Zero-range trimers of two identical ⁵²Cr bosons and one ²³Na atom

Two identical ⁵²Cr bosons and one ²³Na atom are at rest in the continuum, with orbital angular momentum L = 0. Units are such that ħ²/2m = 23/52 and 1. The ⁵²Cr–²³Na and ⁵²Cr–⁵²Cr pairs have zero-range s-wave forces, which act only while the third particle's wave number q is below Λ = 1. The scattering length is a₁ = −30, −100, −3000, ∞, 5000, 200 or 20 for the first, with a₂ = 30. Enclose the trimers' energies E = −B.

Bounds and ranges are rounded outwards (lower ends down, upper ends up), with λ and each entry of Schur's maximum rounded up. Percentage excesses come from the printed bounds.

Counting levels. Below the dimer threshold, the number of levels under −B equals the number of eigenvalues above 1 of the Skorniakov–Ter-Martirosian kernel K(q, q′) on 0 < q < Λ (Birman–Schwinger). With k = ħ²/2m, a pair ij and its spectator l have kinetic energy κp² + νq², where κ = kᵢ + kⱼ and ν = kₗ + kᵢkⱼ/κ, and d(q) is the pair's inverse scattering amplitude. Passing a particle k from a pair κ to a pair κ′ contributes w/(π sin φ) times the Legendre function Q₀(z) = artanh(1/z), where sin φ = k/√(κκ′) and w counts the exchanges:
⁵²Cr–²³Na has κ = 75/52 and ν ≈ 0.7490, so d₁(q) = √(0.5193q² + (52/75)B) − 1/a₁;
⁵²Cr–⁵²Cr has κ = 23/26 and ν = 127/104, so d₂(q) = √((127/92)q² + (26/23)B) − 1/a₂;
w = 1 and sin φ ≈ 0.6933 give K₁₁ ≈ 0.4591 Q₀[((75/52)q² + (75/52)q′² + B)/(2qq′)]/√(d₁(q) d₁(q′));
w = √2 and sin φ ≈ 0.3916 give K₁₂ ≈ 1.150 Q₀[((23/26)q² + (75/52)q′² + B)/((23/26)qq′)]/√(d₁(q) d₂(q′)).
K is symmetric, and its other blocks vanish. These decimals are rounded, and everything is calculated from the unrounded κ, ν and sin φ.

Scale invariance. At B = 1/a = 0 and without the cut-off, each block multiplies q^(is − 1/2) by 2w sinh(φs)/[s sin 2φ cosh(πs/2)], with q measured in units of √κ. At s = 0 these form the matrix [1.5334, 1.5792; 1.5792, 0], whose top eigenvalue is at most λ = 2.523. It falls to 1 at s₀ ∈ [1.04735, 1.04736], so when every a is infinite there is an Efimov tower, with energy ratios tending to exp(2π/s₀) ≈ 403.1. Since Q₀ is positive and falls as B grows, Schur's test rules out levels below −B if d(q) ≥ λq√(ν/κ) for all q < Λ. Take a₁ = 200, where the threshold is at B ≈ 0.0009829. The worst q is Λ, so B ≤ max of κ(λΛ√(ν/κ) + 1/a)² − νΛ², that is of 4.05 and 6.73.

Sharper tests. A trace of K² or K⁴ below 1 also excludes levels. For two-sided bounds, K is interpolated at n Gauss points on each of about 6 panels (more at shallower depths). Analyticity bounds the error in the Hilbert–Schmidt norm by a δ ∝ 3⁻ⁿ, and no eigenvalue moves by more. For the lowest level:
test | B ≥ | B ≤ | its excess over the best lower bound | time
Schur's test | – | 6.73 | 13370% | <0.01 s
tr K² < 1 | – | 0.0678 | 36% | 0.06 s
tr K⁴ < 1 | – | 0.051186 | 2.5% | 0.09 s
n = 7, δ ≈ 0.057 | 0.029 | 0.066 | 32% | 0.1 s
n = 10, δ ≈ 0.0021 | 0.0494 | 0.0505 | 1.1% | 0.1 s
n = 14, δ ≈ 2.6×10⁻⁵ | 0.049955 | 0.049968 | 0.013% | 0.1 s
n = 19, δ ≈ 1.1×10⁻⁷ | 0.04996148 | 0.04996163 | 0.00030% | 0.2 s
At that level K's largest eigenvalues in size are about 1.000, −0.399, 0.186, −0.066 and 0.036; all but the 1 are slack in the traces. The leading eigenvector is 72% ⁵²Cr–²³Na and 28% ⁵²Cr–⁵²Cr. As the depth below threshold shrinks, the three highest eigenvalues rise (uncertified; the trace runs over all, unrounded):
depth | first | second | third | tr K²
5 | 0.0391 | 0.00015 | 1.1×10⁻⁶ | 0.001756
0.5 | 0.3639 | 0.0200 | 0.00143 | 0.1537
0.05 | 0.9945 | 0.1841 | 0.0356 | 1.186
0.005 | 1.515 | 0.4909 | 0.1489 | 2.983
0.0005 | 1.842 | 0.7681 | 0.2821 | 4.842
5×10⁻⁶ | 2.029 | 0.9296 | 0.3602 | 6.298
5×10⁻⁸ | 2.048 | 0.9444 | 0.3666 | 6.463

The spectrum, with n = 19 (14 for the last column) and up to five levels. Depths are measured from the threshold.
a₁ | threshold B | depths of the levels | any other is shallower than
−30 | 0.0009829 | [0.03599, 0.03600] | 1×10⁻⁷
−100 | 0.0009829 | [0.04363, 0.04364] | 1×10⁻⁷
−3000 | 0.0009829 | [0.04703, 0.04704] | 1×10⁻⁷
∞ | 0.0009829 | [0.04715, 0.04716] | 1×10⁻⁷
5000 | 0.0009829 | [0.04723, 0.04724] | 1×10⁻⁷
200 | 0.0009829 | [0.04897, 0.04898] | 1×10⁻⁷
20 | 0.003606 | [0.06452, 0.06453]; [0.0002454, 0.0002455] | 4×10⁻⁷